A Landau-level droplet of eight bosons at L = 16 with contact repulsion: bounds from smaller clusters

Eight bosons in the plane are restricted to one Landau level, with orbitals of angular momentum 0, 1, 2, … and total angular momentum L = 16, which leaves 186 states. A pair of relative angular momentum m (even) has the energy V_m = 1 at m = 0 and 0 beyond. Bound the least interaction energy E.

Bounds are rounded outwards (lower ones down, upper ones up), the certificate's constant down, and the first term of each S(x) up. Gaps come from the printed numbers.

The energy is Σ V_m n_m, where n_m ≥ 0 is the mean number of pairs with that m, so conditions on the n_m bound it from below. The m of the 28 pairs sum to 8/2 times the part of L that isn't in the centre of mass, so Σ m n_m ≤ 8·16/2 = 64, a mean m ≤ 16/7. That allows n₂ = 28, so it gives only E ≥ 0.

The guiding-centre structure factor at wave number √x is a mean square. Averaged over directions, that says S(x) = 4 exp(x/2) + Σ n_m L_m(x) ≥ 0, with Laguerre's L_m. With the first term rounded up, that optimum has S(1.5) ≈ 8.47 + 28·(−0.875) ≈ −16.0. Imposing it at 19 points up to x = 5 gives 5.31, at n₀ ≈ 5.32, n₂ ≈ 18.02 and n₆ ≈ 4.66 (rounded afterwards). The rounded certificate is V_m ≥ 0.6038 − 0.1287 m + 0.396 L_m(1.5) for m = 0, 2, …, 16, so E ≥ 28·0.6038 − 0.1287·64 − 0.396·8.47 ≥ 5.31.

Clusters give another bound. Let e_k(M) be the least energy of k particles with angular momentum M. Any k of the eight have the same energy per pair as the whole, and a mean internal M ≤ 16(k − 1)/7, so the lower convex hull of e_k over all M ≤ 16 bounds that energy. Only M near the mean are listed, but the hull also takes in the others, bounded by diagonalization or by the hull for k − 1.
k = 3, mean M ≤ 32/7: for M = 0 to 9, e₃ ≥ 3, 3, 1.5, 0.75, 0.75, 0.75, 0, 0, 0, 0. The one internal state at M = 3 has (3 V₀ + 9 V₂)/4. The hull rests on M = 3 and 6, so E ≥ (28/3)·[(10/21)·0.75 + (11/21)·0] ≥ 3.33.
k = 4, mean M ≤ 48/7: for M = 2 to 11, e₄ ≥ 4, 3, 2, 1.9999, 1.3818, 1.3749, 0.6635, 0.6635, 0.6635, 0.6635. The hull rests on M = 4 and 8, so E ≥ (28/6)·[(2/7)·2 + (5/7)·0.6635] ≥ 4.87.
k = 5, mean M ≤ 64/7: for M = 5 to 14, e₅ ≥ 3.75, 3.7499, 3.547, 2.3764, 2.2579, 1.8005, 1.8005, 1.2296, 1.2296, 1.2296. The hull rests on M = 8 and 10, so E ≥ (28/10)·[(3/7)·2.3764 + (4/7)·1.8005] ≥ 5.73.
k = 6, mean M ≤ 80/7: for M = 7 to 16, e₆ ≥ 5.9999, 5.2123, 4.5863, 3.87, 3.8344, 3.1281, 3.1281, 2.6938, 2.1429, 2.1429. The hull rests on M = 10 and 12, so E ≥ (28/15)·[(2/7)·3.87 + (5/7)·3.1281] ≥ 6.23.
k = 7, mean M ≤ 96/7: for M = 9 to 16, e₇ ≥ 8.1539, 6.9697, 6.4215, 5.7553, 5.7553, 4.9103, 4.4471, 4.4471. The hull rests on M = 12 and 15, so E ≥ (28/21)·[(3/7)·5.7553 + (4/7)·4.4471] ≥ 6.67.

From above, the best single configuration, in the orbitals 0⁴ 4⁴ (exponents are occupations), has n₀, n₂, …, n₁₄ ≈ 9.64, 12.94, 2.84, 0.94, 1.64, 0, 0, 0 and, from all its unrounded n_m, E ≤ 9.65. Diagonalization gives 7.06, 14.02, 3.24, 3.23, 0.44, 0.01, 0.0004, 1×10⁻⁶ and E ≤ 7.06.
bound | largest matrix | E ≥ | gap/7.06 | time
pairs | 1 | 0.00 | 100% | –
pairs and S(x) | 1 | 5.31 | 25% | 1 ms
k = 3 | 12 | 3.33 | 53% | 8 ms
k = 4 | 27 | 4.87 | 31% | 9 ms
k = 5 | 101 | 5.73 | 19% | 20 ms
k = 6 | 136 | 6.23 | 12% | 20 ms
k = 7 | 164 | 6.67 | 5.5% | 20 ms

For L = 13 to 18, the best of these methods, rerun at each L, put E in [8.35, 8.86], [7.67, 7.93], [7.17, 7.68], [6.67, 7.06], [6.17, 6.75], [5.73, 5.97]. So it falls strictly on reaching L = 14, 16 and 18, where the lowest state can't be a centre-of-mass excitation.